11 repelling beads joined by 12 springs

Classical beads a to k move in three dimensions. Each of the springs ab, bc, bf, bk, cd, ce, ch, ef, ei, ej, fg, fh has the energy r²/2, and each of the 55 pairs of beads adds 1/r, r being their distance. Springs can cross. Enclose the lowest energy E₀.

Bounds are rounded outwards (lower ones down, upper ones up), the best c down, and energies in other dimensions up. Unless stated otherwise, gaps come from the printed bounds, and shares of the gap are rounded so that they add up.

For any w > 0, 1/r ≥ m(w) − wr²/2 with m = (3/2)w^(1/3), and equality at w = 1/r³. Giving each pair a weight w leaves Σ m(w) plus a quadratic form in the positions, with the matrix Ω = L − L(w), where L is the springs' graph Laplacian and L(w) that of the weights. So Ω ⪰ 0 proves E₀ ≥ Σ m(w).

Equal weights. The degrees are 1, 4, 4, 1, 4, 4, 1, 2, 1, 1, 1, and det(λ − L) = λ(λ − 1)²(λ² − 5λ + 2)(λ² − 5λ + 3)(λ⁴ − 12λ³ + 44λ² − 57λ + 22). Its lowest nonzero root, 0.4384, must cover the eigenvalue 11w of L(w), so w = 0.03985 (rounded down) and E₀ ≥ 28.17.

Paths. There are 12, 20, 18, 5 pairs at graph distances D = 1, 2, 3, 4. Try w = c/D³. By Cauchy–Schwarz a pair's r² is at most D times the sum of r² along a shortest path, so it loads each spring there by c/D², shared equally among such paths. The loads, divided by c, are
bc bf ce ef: 1 + (13/3)/4 + (17/3)/9 + (7/3)/16 = 2.8588
cd fg: 1 + 3/4 + 5/9 + 1/16 = 2.3681
ab bk ei ej: 1 + 3/4 + 4/9 + 2/16 = 2.3194
ch fh: 1 + (7/3)/4 + (8/3)/9 + (1/3)/16 = 1.9005
Loads up to 1 keep Ω ⪰ 0, so c ≈ 0.3498. The unrounded c gives m ≈ 1.0569, 0.5284, 0.3523, 0.2642 and E₀ ≥ 30.91. Testing Ω directly allows c = 0.4518, for 33.66.

Free weights. E is convex in the Gram matrix of the beads, so its minimum in 10 dimensions is easy to find, and its unrounded distances give the best w, here rounded down.
pairs | D | r | w | m | r in 3D
ab bk ei ej | 1 | 1.366 | 0.392 | 1.0978 | 1.36–1.37
bc bf ce ef | 1 | 1.557 | 0.264 | 0.9623 | 1.56
cd fg | 1 | 1.371 | 0.388 | 1.0940 | 1.37
ch fh | 1 | 1.213 | 0.56 | 1.2364 | 1.21
ac af ci cj ck fi fj fk | 2 | 2.665 | 0.0528 | 0.5627 | 2.68
ak ij | 2 | 1.752 | 0.186 | 0.8562 | 1.72
bd bg de eg | 2 | 2.582 | 0.058 | 0.5806 | 2.58
be | 2 | 2.498 | 0.0641 | 0.6003 | 2.54
bh eh | 2 | 1.884 | 0.149 | 0.7952 | 1.87
cf | 2 | 1.580 | 0.253 | 0.9487 | 1.58
dh gh | 2 | 2.247 | 0.0881 | 0.6674 | 2.26
ad ag di dj dk gi gj gk | 3 | 3.394 | 0.0255 | 0.4415 | 3.34–3.44
ae bi bj ek | 3 | 3.609 | 0.0212 | 0.4151 | 3.46–3.85
ah hi hj hk | 3 | 2.983 | 0.0376 | 0.5025 | 2.71–3.21
cg df | 3 | 2.940 | 0.0393 | 0.5100 | 2.94
ai aj ik jk | 4 | 4.634 | 0.01 | 0.3232 | 3.98–5.11
dg | 4 | 4.280 | 0.0127 | 0.3500 | 4.29
Ω has the diagonal 0.187, 2.317, 2.021, 0.254, 2.317, 2.021, 0.254, 0.255, 0.187, 0.187, 0.187, and exact elimination finds only the positive pivots 0.187, 0.335, 1.06, 0.05, 1.34, 0.07, 0.002, 0.001, 0.0004, 0.0004. So E₀ ≥ 35.777. Weights of 14 digits (0.01 s) give 35.797, and with the best of 150 descents in 3D,
35.797 ≤ E₀ ≤ 35.832.

Relative to the upper bound, the gap is 21% with equal weights, 14% with paths, 6.1% with the best c and 0.098% with free weights. The relaxed optimum spans 5 dimensions (numerically), with Σx² = 23.1, 10.4, 3.53, 1.53, 1.53 along its principal axes. The trial has Σx² = 24.2, 10.5, 5.79. Of the gap, from unrounded values, 1.0% is the quadratic form Ω, and the tangents lose 99.0%, led by the rows of ah (43.9%), ai (33.9%) and ae (15.3%). The best energies found in 1D (46.772) and in 2D (36.385) obey the same bound.